Young-diagram inequalities for the SU(4) double sawtooth chain

For each n ∈ ℤ, the sites aₙ, bₙ and cₙ have four states (colours), P swaps two sites, and

H = Σₙ [P(aₙ, bₙ) + P(aₙ, cₙ) + P(bₙ, aₙ₊₁) + P(cₙ, aₙ₊₁) − 2 P(aₙ, aₙ₊₁)].

Bound the ground-state energy per cell, e, in exact rationals.

Bounds and percentage ranges are rounded outwards (lower ends down, upper ends up). The gap and percentages come from the printed bounds.

Averaged over n, let x = ⟨P(aₙ, bₙ) + P(aₙ, cₙ) + P(bₙ, aₙ₊₁) + P(cₙ, aₙ₊₁)⟩/4 and y = ⟨P(aₙ, aₙ₊₁)⟩, so that e = 4x − 2y. A block here is two groups of sites, with one coupling inside each and one between them. The sum P(A) of all swaps in a group equals Σ(column − row) over the boxes of its Young diagram, which has at most four rows and is written by row lengths. The swaps across are P(A; B) = P(A ∪ B) − P(A) − P(B), and α⊗β → γ gives the diagrams of A, B and A ∪ B. A block's lowest level, averaged over its images under the lattice's symmetries, is a linear inequality on the means, and a linear program combines these.

Single bonds give x ≥ −1 and y ≤ 1, so e ≥ −4 − 2 = −6.

Blocks of three sites:
- 2P(a₁, a₂; b₁) − P(a₁, a₂) is least for [11]⊗[1] → [111], at 2(−3 + 1) − (−1) = −3, tied with [2]⊗[1] → [21], so 4x − y ≥ −3 (the last optimum had −5).
Then e = (4x − y) − y ≥ −3 − 1 = −4. An optimal point is x = −1/2, y = 1. Such blocks of four, five or six gain nothing in x and y alone.

All two-group blocks of up to six among seven consecutive sites (ordered a₁, b₁, c₁, a₂, …), with 9 unknowns, stay at −4.

From above, take products of antisymmetrized blocks. A swap is −1 inside one, and between blocks its mean is the chance of equal colours. Periods of 1, 2, 3 and 4 cells were searched.
- Single sites, repeated every cell: give colour 1 to a₁ and colour 2 to b₁, c₁. Then x = 0 and y = 1, so e ≤ −2.
- Pairs: nothing lower was found.
- Up to four sites: nothing lower was found.

Numerically, weighted clusters of 8 sites certify e ≥ −3.697 (2 s for the best cluster tried), and a matrix-product state of bond dimension 32 certifies e ≤ −3.440 (8 s). The gap between the rational bounds −4 and −2 is 2.00, about 51% of the best upper bound's depth below the infinite-temperature energy of 0.5. By the numerical bounds, the rational lower bound's own error is 15 to 28% of that gap.

The matrix-product state has x = −0.4724 and y = 0.7754 (uncertified). Its excess over −4, which includes its own error, is the sum of each inequality's slack times its multiplier:

inequality | slack | multiplier | product
4x − y ≥ −3 | 0.3350 | 1 | 0.3350
y ≤ 1 | 0.2246 | 1 | 0.2246

These products, from the rounded means, add up to 0.5596.

With coupling J on the y bonds, e = 4x + Jy. Other blocks then matter too:
- P(b₁, c₁, b₂, c₂; a₂) is least for [211]⊗[1] → [2111], at −5 + 2 = −3, so x ≥ −3/4.

J | optimal x, y | e ≥
−4 to −1 | −1/2, 1 | −2 + J
−1 to 0 | −3/4, 0 | −3